Vibrational levels v = 0 to 4 of ²³Na¹³C

The ⁴Σ⁻ state of ²³Na¹³C, not rotating and with electron spin ignored, is modelled in cm⁻¹ on the whole line by

H = −2.923 d²/dx² + V, V = 15850y² − 1200y³ + 2600y⁴ − 300y⁵, y = 1 − e⁻ˣ < 1.

Here x = 1.2(r − 2.221) for a bond length r in Å, and the reduced mass 8.3056 u gives the kinetic coefficient K = 2.923. V was fitted to CCSD(T)/def2-TZVPP energies from 1.90 to 2.88 Å (rms error 7 cm⁻¹ about its unrounded minimum) and made to keep a single well outside that range; the rounded numbers define H.

Enclose the eigenvalues E₀ < … < E₄. Could a single Morse curve have these 5 levels? All claims are about this model, not about experiment.

Bounds, including derived ones and any figure marked "at least", are rounded outwards (lower ones down, upper ones up). Unless stated otherwise, widths and differences come from the printed numbers.

A lower bound on E₄ from a trial function needs one on E₅ first. The Morse curve M = 16000(y − 0.002)² − 12 lies under V, since V − M ≈ 11.94 + 64y − 150y² − 1200y³ + 2600y⁴ − 300y⁵ is never negative for y ≤ 1 (Sturm's theorem). Its levels, 431.6532(v + ½) − 2.923(v + ½)² − 12, are lower bounds by the min–max principle: E₀ ≥ 203.0, E₁ ≥ 628.9, E₂ ≥ 1048.8, E₃ ≥ 1462.9, E₄ ≥ 1871.2 and E₅ ≥ 2273.6.

As trial functions take φ_v = exp(−(73.6 − v)x − 74.3e⁻ˣ) L_v^(147.2 − 2v)(148.6e⁻ˣ), with L a Laguerre polynomial. They are the eigenfunctions of a Morse curve close to 16136(y − 0.00269)², and their mean energies ε and variances σ² are rational. Kato's inequalities, ε − σ²/(β − ε) ≤ E_v ≤ ε + σ²/(ε − α) for E_(v−1) ≤ α < ε < β ≤ E_(v+1), pass each level's best bound so far to its neighbour. Going down, the first step is 1885.2169 − 175.66/(2273.6 − 1885.2169) for E₄. Going up from E₀ ≤ 214.863, the first step is 640.1359 + 55.725/425.2729 for E₁.

v | ε | σ² | lower | upper
0 | 214.8628 | 30.47 | 214.791 | 214.863
1 | 640.1359 | 55.725 | 640.003 | 640.267
2 | 1060.2994 | 58.375 | 1060.158 | 1060.439
3 | 1475.3331 | 83.776 | 1475.128 | 1475.536
4 | 1885.2169 | 175.66 | 1884.764 | 1885.646

Lehmann's method uses all functions at once: if (H − λ)(H − 2273.6) is negative on a j-dimensional space, at least j levels lie between λ and 2273.6, and as at most 5 lie below that, E_(5−j) > λ. Take exp(−(69.6 + k)x − 74.3e⁻ˣ) for k = 0, …, N − 1, which span φ₀ to φ₄ at N = 5. With Ritz values from above, the widths, in parts per million of the fundamental (425.3 cm⁻¹), are as follows. The first row is the table above, and the others are taken before rounding. Only the first row's time includes optimizing the exponents.

functions | E₀ | E₁ | E₂ | E₃ | E₄ | time
one each | 170 | 620 | 660 | 960 | 2100 | 500 ms
N = 5 | 0.54 | 11 | 56 | 200 | 970 | 6 ms
N = 9 | <0.001 | <0.001 | 0.0074 | 0.083 | 2.9 | 10 ms
N = 13 | <0.001 | <0.001 | <0.001 | <0.001 | <0.001 | 10 ms

Combining the same 5 functions divides the width by 310 for E₀, and by 2.2 for E₄. For v = 1 and 2, ε is provably below E_v (by up to 0.0090), so the mean alone would have been a false upper bound. The best of these enclosures for ²³Na¹³C, rounded outwards, are:

v | E_v | E_v − 2E_(v−1) + E_(v−2)
0 | [214.80181, 214.80182] | –
1 | [640.13718, 640.13719] | –
2 | [1060.30841, 1060.30842] | [−5.16416, −5.16412]
3 | [1475.29626, 1475.29627] | [−5.18340, −5.18336]
4 | [1885.08210, 1885.08211] | [−5.20203, −5.20199]

A Morse spectrum has equal second differences, so these levels are not one. Extrapolating it from the lowest three gives 6E₂ − 8E₁ + 3E₀ for v = 4. That lies in [1885.15837, 1885.15854], and is too high by at least 0.076 cm⁻¹.

Gaps and ratios use the printed bounds unless stated. Intermediate decimals and uncertified values are each rounded from full precision.